Bounds on the lowest ²B₂u and ⁴B₃g levels of Li₂³⁺ beside two charges −1/2 (60° rhombus, R = 0.8 bohr)

Three electrons move in the continuum around fixed point charges: X(1), Li(1), X(2) and Li(2) go round a rhombus of side R, whose angle at X(1) is 60°, where R = 0.8. In atomic units Ĥ = h₁ + h₂ + h₃ + 1/r₁₂ + 1/r₁₃ + 1/r₂₃, with h = −∇²/2 + (1/2)/r_X(1) − 3/r_Li(1) + (1/2)/r_X(2) − 3/r_Li(2). Energies omit the Coulomb energy among the centres, −4·(3/2)/0.8 + 9/0.8 + (1/4)/1.386 ≈ 3.930. The point group is D2h, with X(1) at (0.69, 0, 0), Li(1) at (0, 0.40, 0), X(2) at (−0.69, 0, 0) and Li(2) at (0, −0.40, 0). In each of the sectors ²B₂u (transforming like y) and ⁴B₃g (transforming like yz), the levels are E₀ ≤ E₁ ≤ …, with each multiplet counted once. Enclose E₀.

Bounds are rounded outwards (lower ones and ρ down, upper ones up). Percentage gaps come from the printed numbers.

The simplest bound drops the negative charges, which only repel the electrons, and unites the other centres. With the hydrogen-like g_A = −∇²/2 − 6/r_A, h ≥ (1/2)g_Li(1) + (1/2)g_Li(2), so dropping the electrons' own repulsion and filling each g's shells gives at least −40.5 for doublets (1s² 2s) and −27 for quartets (1s 2s 2p). The states of h below −0.63 are counted by the eigenvalues above 1 of its Birman–Schwinger kernel. Expanding that in 2024 Sturmians, with a bound on the rest, shows that eigenvalue number 31 is at most 0.959, so there are only 30: 8×ag + 5×b₂u + 5×b₁u + 5×b₃u + 2×b₃g + 2×b₁g + 2×b₂g + au. Gaussian orbitals |i⟩ approximate those, and b₂u + b₃g + 2×ag + b₁g + b₁u + b₃u more allow for correlation. Bounds on their residuals prove h ≥ Σ eᵢ|i⟩⟨i| − 0.63(1 − P), where P projects on all 37. These are the main ones used below, with their radius about the centre of |charge|, their mean inverse distance from each kind of centre (which shows where they sit) and their e:

orbital | √⟨r²⟩ | ⟨1/r_X(1)⟩ | ⟨1/r_Li(1)⟩ | e
1ag | 0.579 | 1.29 | 2.31 | −7.816
1b₂u | 0.770 | 1.10 | 2.14 | −5.087
1b₁u | 1.24 | 0.87 | 1.00 | −2.805
1b₃u | 1.33 | 1.05 | 0.95 | −2.554
2ag | 1.7 | 0.69 | 0.80 | −2.365
2b₂u | 2.2 | 0.54 | 0.69 | −1.741
1b₃g | 2.1 | 0.55 | 0.60 | −1.468
2b₁u | 2.9 | 0.44 | 0.48 | −1.291
3b₂u | 4.2 | 0.31 | 0.36 | −0.910
4b₂u | 3.7 | 0.32 | 0.33 | −0.799
3b₁u | 3.7 | 0.31 | 0.32 | −0.798
4b₁u | 3.9 | 0.31 | 0.30 | −0.765

Without repulsion a configuration has its bare energy, the sum of its e. Bazley's projection restores part of the repulsion: by Cauchy–Schwarz, 1/r₁₂ is at least the operator that is (Q r₁₂ Q)⁻¹ on a set Q of orbital pairs and 0 elsewhere. One use of it is to split Ĥ into pairs, as half the sum of hᵢ + hⱼ + 2/rᵢⱼ. Each term is then above −10.872 (³B₂u) as a triplet and −12.619 (¹Ag) as a singlet. That gives (3/4)(−10.872 − 12.619) ≥ −17.619 for doublets, which have on average 3/2 pairs of each kind, and (3/2)(−10.872) ≥ −16.308 for quartets, whose three pairs are all triplets. With the three projected repulsions kept together, a state with an electron outside P is only known to lie above the other two electrons' bound plus that electron's −0.63. That is a ceiling on the bounds, at −14.061 − 0.63 = −14.691 for doublets and −11.867 − 0.63 = −12.497 for quartets. With all pairs in Q, the sectors with the lowest bounds are:

sector | lowest configuration | bare | configurations | E₀ ≥
²B₂u | (1ag)² 1b₂u | −7.816 − 7.816 − 5.087 = −20.719 | 2234 | −16.780
²B₁u | (1ag)² 1b₁u | −7.816 − 7.816 − 2.805 = −18.437 | 2164 | −15.245
²Ag | (1ag)² 2ag | −7.816 − 7.816 − 2.365 = −17.997 | 2348 | −15.177
²B₃u | (1ag)² 1b₃u | −7.816 − 7.816 − 2.554 = −18.186 | 2164 | −15.104
²B₃g | (1ag)² 1b₃g | −7.816 − 7.816 − 1.468 = −17.100 | 2054 | ceiling
⁴B₃g | 1ag 1b₂u 1b₁u | −7.816 − 5.087 − 2.805 = −15.708 | 973 | −13.103
⁴B₂u | 1ag 1b₂u 2ag | −7.816 − 5.087 − 2.365 = −15.268 | 1009 | −13.010
⁴B₁g | 1ag 1b₂u 1b₃u | −7.816 − 5.087 − 2.554 = −15.457 | 973 | −12.949
⁴Ag | 1ag 1b₂u 2b₂u | −7.816 − 5.087 − 1.741 = −14.644 | 994 | −12.636
⁴B₁u | 1ag 1b₂u 1b₃g | −7.816 − 5.087 − 1.468 = −14.371 | 974 | ceiling

The next bare energies in ²B₂u are (1ag)² 2b₂u at −17.373, (1ag)² 3b₂u at −16.542 and (1ag)² 4b₂u at −16.431. The next bare energies in ⁴B₃g are 1ag 1b₂u 2b₁u at −14.194, 1ag 1b₂u 3b₁u at −13.701 and 1ag 1b₂u 4b₁u at −13.668. With Q limited to pairs of the lowest orbitals (63 s in all), the ceiling and the first two levels' bounds are:

orbitals | ²B₂u ceiling | E₀ ≥ | E₁ ≥ | ⁴B₃g ceiling | E₀ ≥ | E₁ ≥
2 | −14.862 | −17.160 | −15.974 | −12.593 | −14.769 | −13.255
3 | −14.857 | −17.155 | −15.969 | −12.593 | −13.270 | −13.255
4 | −14.855 | −17.152 | −15.967 | −12.593 | −13.270 | −13.255
6 | −14.821 | −17.082 | −15.102 | −12.571 | −13.242 | −13.233
9 | −14.821 | −17.072 | −15.102 | −12.567 | −13.229 | −13.227
13 | −14.818 | −17.069 | −15.099 | −12.567 | −13.223 | −12.736
30 | −14.805 | −17.042 | −14.940 | −12.558 | −13.207 | ceiling
33 | −14.766 | −16.897 | −14.885 | −12.505 | −13.137 | ceiling
37 | −14.691 | −16.780 | −14.806 | −12.497 | −13.103 | ceiling

For a normalized ψ of K symmetrized correlated Gaussians, λ = ⟨Ĥ⟩ is an upper bound and r = (Ĥ − λ)ψ is the residual. If λ < ρ ≤ E₁, then (Ĥ − E₀)(Ĥ − ρ) ≥ 0, which gives Temple's E₀ ≥ λ − ‖r‖²/(ρ − λ). Even with half its kinetic energy, h is certified to stay above −12.6. So with T the electrons' kinetic energy and any s > 0, Ĥ + c ≥ (T + s)/2 for c = 37.8 + s/2. Dividing the product by Ĥ + c discounts the residual's short wavelengths, and gives the weighted bound E₀ ≥ λ − μ(ρ + c)/(ρ − λ) for a certified μ ≥ 2⟨r|(T + s)⁻¹|r⟩. Both norms are rounded up far enough to cover the rounding of λ.

²B₂u has ρ = −14.806, s = 10 and c = 42.8:

K | λ | ‖r‖² | μ | Temple's bound | weighted bound | seconds
2 | −15.958 | 65.2 | 0.785 | −72.6 | −35.034 | 0.1
4 | −16.249 | 49.1 | 0.455 | −50.3 | −25.076 | 0.3
8 | −16.465 | 38.5 | 0.201 | −39.7 | −19.857 | 0.6
16 | −16.541 | 25.0 | 0.0737 | −31.0 | −17.731 | 2.2
32 | −16.568 | 14.6 | 0.0237 | −24.86 | −16.945 | 6.1
64 | −16.577 | 8.05 | 0.00653 | −21.13 | −16.681 | 25
128 | −16.5798 | 4.16 | 0.00152 | −18.93 | −16.6038 | 120

In the last row ρ − λ = 1.7738, so the weighted bound subtracts 0.00152·27.994/1.7738 ≤ 0.0240.

⁴B₃g has ρ = −12.497, s = 10 and c = 42.8:

K | λ | ‖r‖² | μ | Temple's bound | weighted bound | seconds
2 | −12.657 | 50.6 | 0.534 | −329.0 | −113.794 | 0.2
4 | −12.859 | 34.9 | 0.258 | −109.3 | −34.457 | 0.6
8 | −12.987 | 24.8 | 0.110 | −63.6 | −19.790 | 1.8
16 | −13.035 | 13.9 | 0.0346 | −38.9 | −14.984 | 6.4
32 | −13.051 | 8.63 | 0.0103 | −28.7 | −13.615 | 20
64 | −13.055 | 5.23 | 0.00262 | −22.43 | −13.198 | 71
128 | −13.0565 | 2.75 | 0.000651 | −17.98 | −13.0918 | 260

In the last row ρ − λ = 0.5595, so the weighted bound subtracts 0.000651·30.303/0.5595 ≤ 0.0353.

Here are the lower bounds together. In brackets is each one's gap to the best upper bound, relative to the ionization energy (the ion's ground energy, from a separate trial function, less this level's upper bound: −13.961 + 16.579 = 2.618 for ²B₂u) and the mean electron repulsion (2.420 for ⁴B₃g).

method | ²B₂u | ⁴B₃g
united positive centres | −40.5 (914%) | −27 (576%)
bare | −20.719 (158%) | −15.708 (110%)
pairs | −17.619 (40%) | −16.308 (134%)
Bazley, 37 orbitals | −16.780 (7.6%) | −13.103 (1.9%)
Temple | −18.93 (90%) | −17.98 (203%)
weighted | −16.6038 (0.92%) | −13.0918 (1.5%)
E₀ ∈ | [−16.6038, −16.5798] | [−13.0918, −13.0565]

⁴B₃g − ²B₂u is in [3.4880, 3.5473], and the first row whose bound on ⁴B₃g proves that order is "bare". The lowest doublet is ²B₂u, as the same methods give ²B₁u ≥ −15.245, ²Ag ≥ −15.177, ²B₃u ≥ −15.104 and at least −14.691 in every other sector. The lowest quartet is ⁴B₃g, as the same methods give ⁴B₂u ≥ −13.010, ⁴B₁g ≥ −12.949, ⁴Ag ≥ −12.636 and at least −12.497 in every other sector. The last trial functions have these means, which are not bounds (Σ runs over the electrons or their pairs, and equivalent centres are averaged):

state | kinetic energy | r₁₂ | Σ1/rᵢⱼ | Σ1/r_X(1) | Σ1/r_Li(1)
²B₂u | 13.466 | 1.01 | 3.855 | 3.573 | 6.246
⁴B₃g | 11.907 | 1.52 | 2.420 | 3.058 | 5.074